A static Holstein distortion of the Hubbard model on the triangular necklace at n = 1

Spin-½ electrons move on an infinite one-dimensional lattice with sites A, B, C, D, E and F in each cell. Each cell's bonds, with the far end's cell offset in brackets, are of three types:
  α (in triangles): A–B, A–C, D–E, D–F
  β (in triangles): B–C, E–F
  γ (backbone): A–D, D–A(1)
Coordination numbers are 4 for A and D, and 2 for B, C, E and F.

  H = −Σ_bonds t T_ij + Σ_sites U d_i,

with T_ij = Σ_σ (c†_iσ c_jσ + h.c.), n_i = n_i↑ + n_i↓ and d_i = n_i↑ n_i↓. Here t = 1 and U = 2. There is n = 1 electron per site, and e is the ground-state energy per site. A static distortion adds u n_i to H on B and C, and subtracts it on E and F, at an elastic cost Ku² per site, with |u| ≤ 4. For which K does the minimum of Φ = e(u) + Ku² provably lie at u ≠ 0, and where?

Bounds on e, Φ and |u| are rounded outwards (lower ones down, upper ones up), and the limits on K down. Gaps come from the printed numbers.

Lower bounds come from Anderson's argument. In a symmetry-averaged state equivalent terms have equal means, so one cell of H − μ Σ n_i has the same mean as any cluster operator h with the same total coefficient for each type of term. That mean is at least the lowest level of h over all particle numbers, or the sum of these if several clusters share h. The equivalent sites are A ~ D and B ~ C ~ E ~ F. At u ≠ 0 only the symmetries that keep the distortion count, so some types split. The coefficients are optimized on the sites A0 B0 C0 D0 (I) and A0 D0 E0 F0 (II), and then on A0 D0 E0 F0 A1 B1 C1 D1, there with T_ij and S_i·S_j allowed on further pairs (S_i the spin at i), in 5 s a point. Sites are named by position, so B1 is site B of cell 1. Upper bounds are from matrix-product states of bond dimension up to 56. The gap between the two is given relative to the energy 0.8953 that the undistorted trial state gains over uncorrelated sites, filled at random so as to minimize just the on-site terms. At u = 0 these have energy 0.

At u = 0, with sites numbered from 1 as listed, the coefficients on four sites, at μ = 2.02, round to
  h on I = −2.08(T_12 + T_13)/2 − 1.04 T_23 − 1.04 T_14 + 1.71 d_1 + 0.38 d_4 + 4.17(d_2 + d_3)/2 − 1.72 n_1 − 0.39 n_4 − 4.21(n_2 + n_3)/2.
  h on II = −1.92(T_23 + T_24)/2 − 0.96 T_34 − 0.96 T_12 + 0.34 d_1 + 1.57 d_2 + 3.83(d_3 + d_4)/2 − 0.35 n_1 − 1.58 n_2 − 3.87(n_3 + n_4)/2.
With 0, 1, 2, … electrons the lowest levels are about 0.00, −4.15, −7.80, −8.94, −9.874, −9.878, −8.99, −7.91, −6.38 on I; 0.00, −3.83, −7.19, −8.23, −9.087, −9.089, −8.27, −7.27, −5.86 on II. The proved minima give e ≥ [−9.8783 − 9.0888 + 2.02 × 6]/6 ≥ −1.1412. A separate certificate, not shown, has less rounded coefficients, and its own minima over all particle numbers give −1.1403.

At u = 2, the coefficients on four sites, at μ = 0.93, round to
  h on I = −2(T_12 + T_13)/2 − T_23 − 1.4 T_14 + 1.86 d_1 + 4(d_2 + d_3)/2 + 0.59 d_4 + 2.14(n_2 + n_3)/2 − 1.19 n_1 − 0.37 n_4.
  h on II = −2(T_23 + T_24)/2 − T_34 − 0.6 T_12 + 0.14 d_1 + 1.41 d_2 + 4(d_3 + d_4)/2 − 5.86(n_3 + n_4)/2 + 0.26 n_1 − 0.56 n_2.
The levels are about 0.00, −2.73, −4.837, −4.835, −4.50, −2.37, 0.16, 3.54, 7.61 on I; 0.00, −4.45, −8.28, −9.33, −9.561, −9.568, −9.567, −8.45, −6.77 on II. The proved minima give e ≥ [−4.8372 − 9.5682 + 0.93 × 6]/6 = −1.4709. A separate certificate with less rounded coefficients gives −1.4705.

The table's other lower bounds, including all those on 8 sites, come from separate certificates that are not shown. Unless stated otherwise, what follows uses the better lower bound in each row.
u | lower bound, 4 sites | lower bound, 8 sites | upper bound | gap
0 | −1.1403 | −0.9432 | −0.8953 | 5.4%
0.25 | −1.1475 | −0.9501 | – | –
0.5 | −1.1555 | −0.9607 | −0.9154 | 5.1%
1 | −1.1811 | −1.0270 | −1.0021 | 2.8%
1.5 | −1.3002 | −1.1401 | −1.1193 | 2.3%
2 | −1.4705 | −1.3370 | −1.3243 | 1.4%
2.5 | −1.7431 | −1.6060 | −1.5857 | 2.3%
3 | −2.0419 | −1.8931 | −1.8661 | 3.0%
4 | −2.6648 | −2.5002 | – | –

The lattice distorts if some trial state has Φ below the lower bound at u = 0:
  u = 0.5: −0.9154 is too high
  u = 1: (−0.9432 + 1.0021)/1² proves it for K < 0.058
  u = 1.5: (−0.9432 + 1.1193)/1.5² proves it for K < 0.078
  u = 2: (−0.9432 + 1.3243)/2² proves it for K < 0.095
  u = 2.5: (−0.9432 + 1.5857)/2.5² proves it for K < 0.102
  u = 3: (−0.9432 + 1.8661)/3² proves it for K < 0.102
So u ≠ 0 for every K < 0.102. The bound from four sites would reach K < 0.080. If the trial energy at u = 0 were exact, the limit would be 0.110.

A symmetry reverses u, and e is concave in u since H is linear in it. So between grid points e lies above the chords of the lower bounds. At K = 0.082 the best trial state has Φ ≤ −1.8661 + 0.082 × 3² ≤ −1.1281.
range of u | slope of the chord | Φ is at least | verdict
0 to 0.25 | −0.0276 | −0.9456 | excluded
0.25 to 0.5 | −0.0424 | −0.9450 | excluded
0.5 to 1 | −0.1326 | −0.9481 | excluded
1 to 1.5 | −0.2262 | −0.9568 | excluded
1.5 to 2 | −0.3938 | −1.0090 | excluded
2 to 2.5 | −0.538 | −1.0935 | excluded
2.5 to 3 | −0.5742 | −1.1551 | possible
3 to 4 | −0.6071 | −1.1955 | possible
Solving for the crossings, and rounding outwards, leaves 2.73 ≤ |u| ≤ 4.

At K = 0.057, u = 3 gives Φ ≤ −1.3531, which leaves 2.88 ≤ |u| ≤ 4. At K = 0.2, u = 0 gives Φ ≤ −0.8953, which leaves |u| ≤ 0.66. At K = 0.5, u = 0 gives Φ ≤ −0.8953, which leaves |u| ≤ 0.35.